Energy bounds for the spin-1 transverse-field Ising chain with correlated random bonds

An infinite chain has spins Sₙ of length 1 (ħ = 1). A bond of type A adds −SˣₙSˣₙ₊₁ to H, and one of type B adds −0.75 SˣₙSˣₙ₊₁. Each site adds −0.5 Sᶻₙ. The letters form a Markov chain: A follows A with probability 1/2, and follows B with probability 1/4. Bound the ground-state energy per site, e.

Bounds are rounded outwards (lower ones down, upper ones up). Gaps come from the printed bounds.

A and B have frequencies 1/3 and 2/3. Share each term equally among the windows of three spins that hold it. H is the sum of the windows' operators, so e is at least the mean of their lowest levels.

bonds | frequency | operator | lowest level
AA | 1/6 | −0.5 Sˣ₁Sˣ₂ − 0.5 Sˣ₂Sˣ₃ − (1/6) Sᶻ₁ − (1/6) Sᶻ₂ − (1/6) Sᶻ₃ | −1.0695
AB | 1/6 | −0.5 Sˣ₁Sˣ₂ − 0.375 Sˣ₂Sˣ₃ − (1/6) Sᶻ₁ − (1/6) Sᶻ₂ − (1/6) Sᶻ₃ | −0.9557
BA | 1/6 | −0.375 Sˣ₁Sˣ₂ − 0.5 Sˣ₂Sˣ₃ − (1/6) Sᶻ₁ − (1/6) Sᶻ₂ − (1/6) Sᶻ₃ | −0.9557
BB | 1/2 | −0.375 Sˣ₁Sˣ₂ − 0.375 Sˣ₂Sˣ₃ − (1/6) Sᶻ₁ − (1/6) Sᶻ₂ − (1/6) Sᶻ₃ | −0.8434

So e ≥ −0.9186.

From above, cut the chain into blocks in symmetrized ground states, so that cut bonds average to zero. For example, open blocks have ground energies −1.307 for A, −1.164 for B, −3.373 for AAA, −3.169 for AAB, −3.145 for ABA, −2.946 for ABB, −2.966 for BAB and −2.750 for BBB. Cuts chosen from left to right, each after seeing the bonds of the longest allowed block and the next bond, give e ≤ −0.607 for blocks of up to 2 spins, −0.740 for 4, −0.797 for 6 and −0.827 for 8.

In the optimized lower bounds below, each window may pass to the next any operator on their common spins, which can beat the shares printed above. A gap is the distance to −0.827, as a fraction of |e| ≈ 0.827.

spins | words | equal shares | gap | optimized | gap | time
3 | 4 | −0.9186 | 11% | −0.911 | 10% | 0.1 s
4 | 8 | −0.9185 | 11% | −0.910 | 10% | 0.9 s

Hence −0.910 ≤ e ≤ −0.827. The lower bound comes from the optimized windows of four spins in this table, by a separate certificate that is not printed. As an uncertified estimate, a matrix-product state on a typical sample of 1500 bonds has −0.910 per site.